Choosing N-representability conditions beyond P, Q and G: one C–C π bond and two C–H σ bonds of methylketene with its C2–H8 bond stretched to 2.50 Å

Methylketene (C₃H₄O, SMILES CC=C=O, with its heavy atoms numbered from the left), with its C2–H8 bond stretched from 1.08 to 2.50 Å. Bond lengths in Å: C2–C3 1.29; C1–H5 1.09. We keep 6 electrons in 6 atom-centred combinations of RHF/cc-pVDZ orbitals, and freeze the other 24. They are 1 = sp(C1→H5), 2 = s(H5), 3 = sp(C2→H8), 4 = s(H8), 5 = p(C2), 6 = p(C3).

H = Σ h_pq E_pq + ½ Σ (pq|rs)(E_pq E_rs − δ_qr E_ps), where E_pq = a_p†a_q + b_p†b_q, and a and b annihilate up and down electrons. Our bounds are for this finite model, defined by these rounded integrals, with h_pq = h_qp, (pq|rs) = (qp|rs) = (rs|pq) and all others zero. All energies are in millihartree.
h11 = −1938, h22 = −1656, h33 = −2076, h44 = −1381, h55 = −1984, h66 = −1530, h12 = −429, h13 = 97, h14 = −3, h23 = 4, h24 = −3, h34 = −43, h56 = −222
(11|11) = 802, (11|22) = 499, (11|33) = 278, (11|44) = 151, (11|55) = 294, (11|66) = 210, (22|22) = 805, (22|33) = 210, (22|44) = 122, (22|55) = 224, (22|66) = 194, (33|33) = 619, (33|44) = 261, (33|55) = 527, (33|66) = 319, (44|44) = 581, (44|55) = 214, (44|66) = 174, (55|55) = 594, (55|66) = 348, (66|66) = 614
(12|12) = 16, (13|13) = 3, (15|15) = 1, (16|16) = 1, (23|23) = 1, (34|34) = 7, (35|35) = 40, (36|36) = 3, (45|45) = 1, (46|46) = 1, (56|56) = 10
(11|12) = 4, (11|13) = 3, (11|14) = 6, (11|23) = −6, (11|24) = −2, (11|34) = −4, (11|56) = 3, (22|12) = 31, (22|13) = −2, (22|14) = 4, (22|23) = −8, (22|24) = −5, (22|34) = −2, (22|56) = 4, (33|12) = −4, (33|13) = 8, (33|14) = −3, (33|23) = 1, (33|24) = 1, (33|34) = −20, (33|56) = 1, (44|12) = −3, (44|13) = 2, (44|14) = −2, (44|23) = 4, (44|24) = −3, (44|34) = −20, (44|56) = 2, (55|12) = −3, (55|13) = 3, (55|14) = −3, (55|23) = −1, (55|24) = 1, (55|34) = −19, (55|56) = 3, (66|12) = 2, (66|14) = −3, (66|23) = −1, (66|24) = 1, (66|34) = 2, (66|56) = −6
(12|13) = −1, (12|56) = 1, (13|34) = −1, (34|56) = 1, (35|36) = −2, (35|45) = −1, (35|46) = 1, (36|46) = 1

How cheaply can we bound the energy E of the lowest singlet to within 0.15? The variational 2-RDM (two-electron reduced density matrix) lower bound, or bootstrap, is a semidefinite program. Its unknowns are the one- and two-body moments (expectation values), and it minimizes ⟨H⟩ under conditions that the true state meets. The moments that it finds, the minimizer, need not be those of any state. They can be taken real, and averaged over spin rotations and the changes of orbitals' signs that leave H unchanged. We start with the sum rules ⟨N⟩ = 6, ⟨E_pq N⟩ = 6⟨E_pq⟩ and ⟨S²⟩ = 0, and with ⟨O†O⟩ ≥ 0 for every O that removes two electrons (the P condition), adds two (Q) or moves one (G). At each step we try further conditions, going on to larger ones, up to a limit, if none gains much. We shortlist them by their results, and from that list keep the cheapest that meets the target, or else the cheapest that gains at least half as much as the best.

For orbital 1, say, α1 = a1†a1, β1 = b1†b1, α1′ = 1 − α1, n1 = E11, q1 = n1 − 1, S1 is its spin, and s1 projects on single occupation. A configuration lists the number of electrons in each orbital. The upper bound comes from a trial state, here the lowest singlet eigenvector, at −7658.954. Its main configurations, with their weights rounded down, are 111111 28.9%, 111120 13.4%, 201111 13.3%, 021111 7.4%, 201120 5.7%, 111102 4.9%. Numbers are computed in floating point unless they are called proved. Proved bounds are rounded outwards. Unproved energies and gains can be off by 1 in their last digit, as we round them so that they add up. Working uses the printed numbers, an expectation value given without working uses the unrounded moments, and a 0 may be a small number rounded.

Step 1. P, Q and G give −7661.994, which leaves a gap of 3.040. We show a few of the moments, rounded, in units of 10⁻⁴. We mostly pick ones that differ a lot from the trial state's, or that a test below depends on.
moment | meaning | trial state | minimizer
s5 | p(C2) singly occupied | 6078 | 6124
s6 | p(C3) singly occupied | 6078 | 6133
q3q6 | excess electrons in sp(C2→H8) times excess electrons in p(C3) | 198 | 279
S3·S5 | spin correlation of sp(C2→H8) and p(C2) | 315 | 475
S3·S6 | spin correlation of sp(C2→H8) and p(C3) | −344 | −494
E31 | an electron from sp(C1→H5) to sp(C2→H8) | −1675 | −1733
E53² | a pair from sp(C2→H8) to p(C2) | −47 | −94
Against the trial state, the minimizer changes the terms of H that move no electrons by −5.45. Among the others, it saves most on moving an electron from sp(C1→H5) to sp(C2→H8) (−1.28).

To find the numbered tests, we scan thousands of simple inequalities at the minimizer, and pick a few that it breaks, favouring short ones with a large estimated gain.

Erdahl's T2 condition is ⟨O†O + OO†⟩ ≥ 0 for any sum O of products of a creator followed by two annihilators. The three-body terms cancel.
(1) This tests the amplitude for moving two electrons from s(H8) and p(C2) to sp(C2→H8) and p(C3) with the T2 operators u = a3†a5a6, v = b3†a5b6 and w = b4†a6b6, writing (u,v) for ⟨u†v + vu†⟩.
(u,u) = ⟨α3′α5α6 + α3α5′α6′⟩ = ⟨α3 − α3α5 − α3α6 + α5α6⟩ = 5003 − 3049 − 1940 + 0 = 14
(v,v) = ⟨β3′α5β6 + β3α5′β6′⟩ = ⟨β3 − β3α5 − β3β6 + α5β6⟩ = 5003 − 2733 − 1940 + 3052 = 3382
(w,w) = ⟨β4′α6β6 + β4α6′β6′⟩ = ⟨β4 − β4α6 − β4β6 + α6β6⟩ = 5089 − 1857 − 2163 + 1000 = 2069
(u,v) = ⟨a3†b6†b3a6⟩ = 330
(u,w) = ⟨−a3†b6†b4a5⟩ = −117
(v,w) = ⟨−a6†b3†b4a5⟩ = −1949
For O = 16u − 2v − w, (O,O) = 256(14) + 4(3382) + 2069 − 64(330) − 32(−117) + 4(−1949) = −5991, which is impossible. The trial state gives 957.

(2) X = −q5 − q6, or 2 less the electrons in p(C2) and p(C3), takes integer values, so X² ≥ X.
⟨X⟩ = ⟨−q5 − q6⟩ = −1841 − (−1867) = 26
⟨X²⟩ = ⟨2 − s5 − s6 + 2 q5q6⟩ = 20000 − 6124 − 6133 + 2(−3870) = 3
⟨½X(X − 1)⟩ = ½(3) − ½(26) = −11.5, which is impossible. The trial state gives 1.5.

T1 is like T2, but for products of three annihilators. Braces limit O to some orbitals. Three sets in braces give the orbitals for each of O's three factors. Doublet or quartet limits O to that spin. We can ask that a few orbitals have a positive reduced density matrix, with only the electron numbers and spins that the other orbitals can complete. Its higher moments are new unknowns, shared with any other condition on those orbitals. Occupation probabilities are only the diagonal of a density matrix: each pattern of up and down electrons on the orbitals gets a nonnegative probability.
A condition's cost is its number of Lagrange multipliers: one for an equation or inequality, and r(r + 1)/2 for each spin block with r rows, which makes 2034 for P, Q and G. Its least eigenvalue is that of its matrix at the current minimizer, in the moments' units, with a row for each distinct product of operators. Its gain is the rise in the bound when we add it and solve again. A density matrix has a row for each allowed state. Higher moments are chosen to make the least eigenvalue as large as possible, even where kept conditions share them.
To search for good orbitals for a type of condition, we estimate the gains of many choices, solve with up to three of the most promising, and list the best. Other candidates may just take the orbitals of a numbered test. In all we solve with 21 conditions, and list 9.
condition | cost | least eigenvalue | gain
(2) alone | 1 | – | 0.116
(2) for every choice of orbitals | 15 | – | 0.116
T2 on {3,4}†{6}{5,6} | 24 | −55 | 0.555
occupation probabilities of {4,5,6} | 36 | −0.36 | 0.137
T1 on {3,5,6} | 37 | −35 | 0.858
quartet T2 on {4,5,6} | 45 | −16 | 0.380
quartet T1 on {1,3,4,5,6} | 55 | −20 | 0.149
doublet T2 on {2,3,6}†{6}{4,5} | 78 | −34 | 0.343
density matrix of {3,5,6} | 105 | −4.4 | 1.392
We keep T1 on {3,5,6}, and the gap falls to 2.182.

Step 2.
moment | meaning | trial state | minimizer
q1q3 | excess electrons in sp(C1→H5) times excess electrons in sp(C2→H8) | −177 | −178
S1·S3 | spin correlation of sp(C1→H5) and sp(C2→H8) | −165 | −292
S1·S4 | spin correlation of sp(C1→H5) and s(H8) | 59 | 160
S2·S4 | spin correlation of s(H5) and s(H8) | −230 | −340
E31 | an electron from sp(C1→H5) to sp(C2→H8) | −1675 | −1737

(3) X = α1 + α2 + α3 − 1 takes integer values, so X(X − 1) ≥ 0.
⟨½X(X − 1)⟩ = ⟨1 − α1 − α2 − α3 + α1α2 + α1α3 + α2α3⟩ = 10000 − 5518 − 4404 − 5015 + 39 + 2625 + 2269 = −4, which is impossible. The trial state gives 0.

(4) This tests the amplitude for moving an electron from sp(C1→H5) to s(H8) with the T2 operators u = b4†a1a2, v = b3†a1a2 and w = b3†a2a3.
(u,u) = ⟨α1α2β4′ + α1′α2′β4⟩ = ⟨β4 + α1α2 − α1β4 − α2β4⟩ = 35
(v,v) = ⟨α1α2β3′ + α1′α2′β3⟩ = ⟨β3 + α1α2 − α1β3 − α2β3⟩ = 106
(w,w) = ⟨α2α3β3′ + α2′α3′β3⟩ = ⟨β3 + α2α3 − α2β3 − α3β3⟩ = 4245
(u,v) = ⟨b4†b3 − b4†b3α1 − b4†b3α2⟩ = 46
(u,w) = ⟨a3†b4†b3a1⟩ = −403
(v,w) = ⟨−a3†a1α2 + a3†a1β3⟩ = −221
For O = 14u − 3v + w, (O,O) = 196(35) + 9(106) + 4245 − 84(46) + 28(−403) − 6(−221) = −1763, which is impossible. The trial state gives 293.

We solve with 17 conditions, and list 9.
condition | cost | least eigenvalue | gain
(3) alone | 1 | – | 0.027
(4) alone | 1 | – | 0.106
(4) with any coefficients | 6 | −9.0 | 0.158
(3) for every choice of orbitals | 20 | – | 0.027
doublet T2 on {5,6}†{3,4}{3,4} | 36 | −50 | 0.130
T1 on {1,3,4} | 37 | −25 | 0.245
quartet T2 on {1,2,3} | 45 | −6.8 | 0.138
quartet T1 on {1,2,3,4,6} | 55 | −16 | 0.105
density matrix of {3,5,6} | 105 | −1.0 | 0.534
We keep the density matrix of {3,5,6}, and the gap falls to 1.648.

Step 3.
moment | meaning | trial state | minimizer
S1·S3 | spin correlation of sp(C1→H5) and sp(C2→H8) | −165 | −292
S1·S4 | spin correlation of sp(C1→H5) and s(H8) | 59 | 165
E31 | an electron from sp(C1→H5) to sp(C2→H8) | −1675 | −1738
E34E65 | electrons from s(H8) to sp(C2→H8) and from p(C2) to p(C3) | 7378 | 7865
E64E35 | electrons from s(H8) to p(C3) and from p(C2) to sp(C2→H8) | −3423 | −3660

(5) This tests the amplitude for moving two electrons from s(H8) and p(C2) to sp(C2→H8) and p(C3) with the T2 operators u = b6†a4b4, v = b5†b3a4, w = b5†a4b4 and x = b6†b1a4.
(u,u) = ⟨α4β4β6′ + α4′β4′β6⟩ = ⟨β6 + α4β4 − α4β6 − β4β6⟩ = 951
(v,v) = ⟨β3α4β5′ + β3′α4′β5⟩ = ⟨β5 + β3α4 − β3β5 − α4β5⟩ = 3897
(w,w) = ⟨α4β4β5′ + α4′β4′β5⟩ = ⟨β5 + α4β4 − α4β5 − β4β5⟩ = 682
(x,x) = ⟨β1α4β6′ + β1′α4′β6⟩ = ⟨β6 + β1α4 − β1β6 − α4β6⟩ = 2652
(u,v) = ⟨b3†b6†b5b4⟩ = 1921
(u,w) = ⟨b6†b5 − b6†b5α4 − b6†b5β4⟩ = −66
(u,x) = ⟨−b4†b1α4 + b4†b1β6⟩ = −22
(v,w) = ⟨−b4†b3α4 + b4†b3β5⟩ = 335
(v,x) = ⟨−b3†b6†b5b1⟩ = 451
(w,x) = ⟨b4†b6†b5b1⟩ = 119
For O = 10u − 5v + 3w + x, (O,O) = 100(951) + 25(3897) + 9(682) + 2652 − 100(1921) + 60(−66) + 20(−22) − 30(335) − 10(451) + 6(119) = −9031, which is impossible. The trial state gives 3140. Mixing in 9031/12171 ≈ 74% of the trial state would repair it, so alone it can close at most that much of the gap.

We solve with 29 conditions, and list 11.
condition | cost | least eigenvalue | gain
(5) alone | 1 | – | 0.102
quartet T1 on {1,2,3,4} | 10 | −15 | 0.092
T1 on {1,3,4} | 37 | −17 | 0.119
quartet T2 on {1,2,3} | 45 | −7.9 | 0.135
T2 on {5,6}†{4}{1,3,4} | 65 | −76 | 0.130
density matrix of {1,2,3} | 105 | −0.95 | 0.263
doublet T2 on {5,6}†{1,3}{1,3,4} | 136 | −73 | 0.111
T1 on {1,2,3,4} | 220 | −29 | 0.423
T2 on {1,3,4}†{4,6}{5,6} | 276 | −62 | 0.135
quartet T2 on {1,2,3,4} | 300 | −28 | 0.435
T1 on {1,3}{3,4,6}{1,3,4,5} | 423 | −73 | 0.271
We keep the density matrix of {1,2,3}, and the gap falls to 1.385.

Step 4.
moment | meaning | trial state | minimizer
q3q5 | excess electrons in sp(C2→H8) times excess electrons in p(C2) | −201 | −283
q3q6 | excess electrons in sp(C2→H8) times excess electrons in p(C3) | 198 | 278
E43 | an electron from sp(C2→H8) to s(H8) | 7221 | 7208
E34E65 | electrons from s(H8) to sp(C2→H8) and from p(C2) to p(C3) | 7378 | 7888
E64E35 | electrons from s(H8) to p(C3) and from p(C2) to sp(C2→H8) | −3423 | −3674
Against the trial state, the minimizer changes the terms of H that move no electrons by −2.07. Among the others, it saves most on moving an electron from sp(C2→H8) to s(H8) (−0.73), then an electron from sp(C1→H5) to sp(C2→H8) (−0.57).

(6) This tests the amplitude for moving two electrons from s(H8) and p(C2) to sp(C2→H8) and p(C3) with the T2 operators u = b6†a4b4, v = b5†b3a4, w = b6†a3b4 and x = b5†b2a4.
(u,u) = ⟨α4β4β6′ + α4′β4′β6⟩ = ⟨β6 + α4β4 − α4β6 − β4β6⟩ = 951
(v,v) = ⟨β3α4β5′ + β3′α4′β5⟩ = ⟨β5 + β3α4 − β3β5 − α4β5⟩ = 3907
(w,w) = ⟨α3β4β6′ + α3′β4′β6⟩ = ⟨β6 + α3β4 − α3β6 − β4β6⟩ = 3903
(x,x) = ⟨β2α4β5′ + β2′α4′β5⟩ = ⟨β5 + β2α4 − β2β5 − α4β5⟩ = 2398
(u,v) = ⟨b3†b6†b5b4⟩ = 1927
(u,w) = ⟨a4†a3β4 − a4†a3β6⟩ = 517
(u,x) = ⟨b2†b6†b5b4⟩ = 289
(v,w) = 0
(v,x) = ⟨b3†b2α4 − b3†b2β5⟩ = 244
(w,x) = 0
For O = 15u − 7v − 2w − x, (O,O) = 225(951) + 49(3907) + 4(3903) + 2398 − 210(1927) − 60(517) − 30(289) + 28(0) + 14(244) + 4(0) = −17516, which is impossible. The trial state gives 8434. So alone it can close at most 17516/25950 ≈ 67% of the gap.

T2′ extends T2 by letting each of its two squares add its own single annihilators, on any of the same orbitals, to O. A triangle inequality says that the probabilities of an occupation pattern on three spin orbitals and of its opposite have a nonnegative sum.
We solve with 22 conditions, and list 12.
condition | cost | least eigenvalue | gain
(6) alone | 1 | – | 0.090
(6) with any coefficients | 10 | −64 | 0.090
T1 on {1,2,4} | 37 | −16 | 0.072
doublet T2 on {5,6}†{4}{2,3,4} | 55 | −76 | 0.138
density matrix of {1,3,4} | 105 | −1.4 | 0.141
quartet T2 on {2,3,4,5,6}†{3,6}{5,6} | 120 | −33 | 0.102
quartet T1 | 210 | −17 | 0.113
quartet T2 on {1,2,3,4} | 300 | −20 | 0.231
quartet T2 on {2,3,5,6}†{5,6}{2,3,4,6} | 406 | −71 | 0.230
all triangle inequalities | 440 | 0 | 0.000
T2′ on {1,2,4} | 606 | −14 | 0.058
T1 on {2,3,4,5,6} | 875 | −87 | 0.517
We keep T1 on {2,3,4,5,6}, and the gap falls to 0.868.

Step 5. The unit is now 10⁻⁵.
moment | meaning | trial state | minimizer
S1·S4 | spin correlation of sp(C1→H5) and s(H8) | 586 | 716
S1·S5 | spin correlation of sp(C1→H5) and p(C2) | −49 | −128
S2·S4 | spin correlation of s(H5) and s(H8) | −2297 | −2475
E31 | an electron from sp(C1→H5) to sp(C2→H8) | −16749 | −17065
E31E43 | electrons from sp(C1→H5) to sp(C2→H8) and from sp(C2→H8) to s(H8) | −15496 | −16365

(7) This tests the amplitude for moving an electron from sp(C1→H5) to s(H8) with the T2 operators u = b4†a1a2, v = b3†a2a3 and w = b3†a2a4.
(u,u) = ⟨α1α2β4′ + α1′α2′β4⟩ = ⟨β4 + α1α2 − α1β4 − α2β4⟩ = 347
(v,v) = ⟨α2α3β3′ + α2′α3′β3⟩ = ⟨β3 + α2α3 − α2β3 − α3β3⟩ = 41875
(w,w) = ⟨α2β3′α4 + α2′β3α4′⟩ = ⟨β3 − α2β3 + α2α4 − β3α4⟩ = 8103
(u,v) = ⟨a3†b4†b3a1⟩ = −3733
(u,w) = ⟨a4†b4†b3a1⟩ = 665
(v,w) = ⟨a4†a3α2 − a4†a3β3⟩ = −1647
For O = 12u + v − w, (O,O) = 144(347) + 41875 + 8103 + 24(−3733) − 24(665) − 2(−1647) = −2312, which is impossible. The trial state gives 3383.

We solve with 22 conditions, and list 11.
condition | cost | least eigenvalue | gain
(7) with any coefficients | 6 | −19 | 0.024
T2 on {3,4}†{2}{1,3,4} | 99 | −28 | 0.033
density matrix of {1,3,4} | 105 | −9.2 | 0.056
quartet T2 on {1,2,3,4} | 300 | −133 | 0.116
all triangle inequalities | 440 | 0 | 0.000
quartet T2 on {2,3,4,5,6}†{1,3,4}{2,3,4} | 465 | −125 | 0.125
density matrix of {1,3,4,5} | 860 | −5.6 | 0.586
T1 on {1,2,3,4,5} | 875 | −147 | 0.139
doublet T2 on {1,3,4}†{1,2,4}{1,2,3,4} | 1035 | −156 | 0.072
quartet T2 on {1,3,4}†{1,3,4,5,6}{2,3,4,5,6} | 1035 | −107 | 0.124
all of T1 | 2695 | −198 | 0.311
We keep the density matrix of {1,3,4,5}, and the gap falls to 0.282.

Step 6. The unit is now 10⁻⁴.
moment | meaning | trial state | minimizer
q1q4 | excess electrons in sp(C1→H5) times excess electrons in s(H8) | 26 | 31
S1·S5 | spin correlation of sp(C1→H5) and p(C2) | −5 | −10
S1·S6 | spin correlation of sp(C1→H5) and p(C3) | 5 | 11
S2·S4 | spin correlation of s(H5) and s(H8) | −230 | −238
E31 | an electron from sp(C1→H5) to sp(C2→H8) | −1675 | −1687

(8) This tests the amplitude for moving an electron from sp(C1→H5) to s(H8) with the T2 operators u = b4†a1a2, v = b3†a1a2 and w = b4†a2a4.
(u,u) = ⟨α1α2β4′ + α1′α2′β4⟩ = ⟨β4 + α1α2 − α1β4 − α2β4⟩ = 32
(v,v) = ⟨α1α2β3′ + α1′α2′β3⟩ = ⟨β3 + α1α2 − α1β3 − α2β3⟩ = 112
(w,w) = ⟨α2α4β4′ + α2′α4′β4⟩ = ⟨β4 + α2α4 − α2β4 − α4β4⟩ = 4019
(u,v) = ⟨b4†b3 − b4†b3α1 − b4†b3α2⟩ = 33
(u,w) = ⟨−a4†a1α2 + a4†a1β4⟩ = 352
(v,w) = ⟨a4†b3†b4a1⟩ = 205
For O = 13u − 2v − w, (O,O) = 169(32) + 4(112) + 4019 − 52(33) − 26(352) + 4(205) = −173, which is impossible. The trial state gives 66.

We solve with 14 conditions, and list 7.
condition | cost | least eigenvalue | gain
occupation probabilities of {1,2,4} | 36 | 0 | 0.000
T2 on {3,4}†{2}{1,4} | 46 | −1.3 | 0.013
T1 on {1,2,3,4} | 220 | −13 | 0.059
all triangle inequalities | 440 | 0 | 0.000
doublet T2 on {1,3,4}†{1,2}{1,3,4} | 561 | −5.7 | 0.039
density matrix of {1,2,3,4} | 860 | −0.44 | 0.161
all of T1 | 2695 | −14 | 0.084
We keep the density matrix of {1,2,3,4}, and the gap falls to 0.121.

These six additions cost 2842, and meet the target. Leaving out each addition in turn would lose 0.000, 0.054, 0.000, 0.043, 0.522 and 0.161. So the density matrix of {1,2,3}, the costliest that the target can spare, could now be dropped, which would save 105 and leave a gap of 0.121. For comparison, P, Q and G would leave 0.633 with all of T1 at a cost of 2695, or 0.058 with all of T2′ at a cost of 30201.

For the conditions that we kept, the Lagrange multipliers write H as a constant plus terms with nonnegative expectation values (a sum-of-squares certificate, too long to print). Rounding them and the trial state, checking in exact arithmetic and rounding the result outwards proves −7659.076 ≤ E ≤ −7658.954.
Evaluating the certificate in the trial state shows where the remaining gap is, rounded so as to add up: 0.001 in P, 0.002 in Q, 0.093 in G, 0.007 in the density matrix of {3,5,6}, 0.010 in T1 on {2,3,4,5,6}, 0.006 in the density matrix of {1,3,4,5} and 0.002 in the density matrix of {1,2,3,4}. The other conditions have under 0.001 each.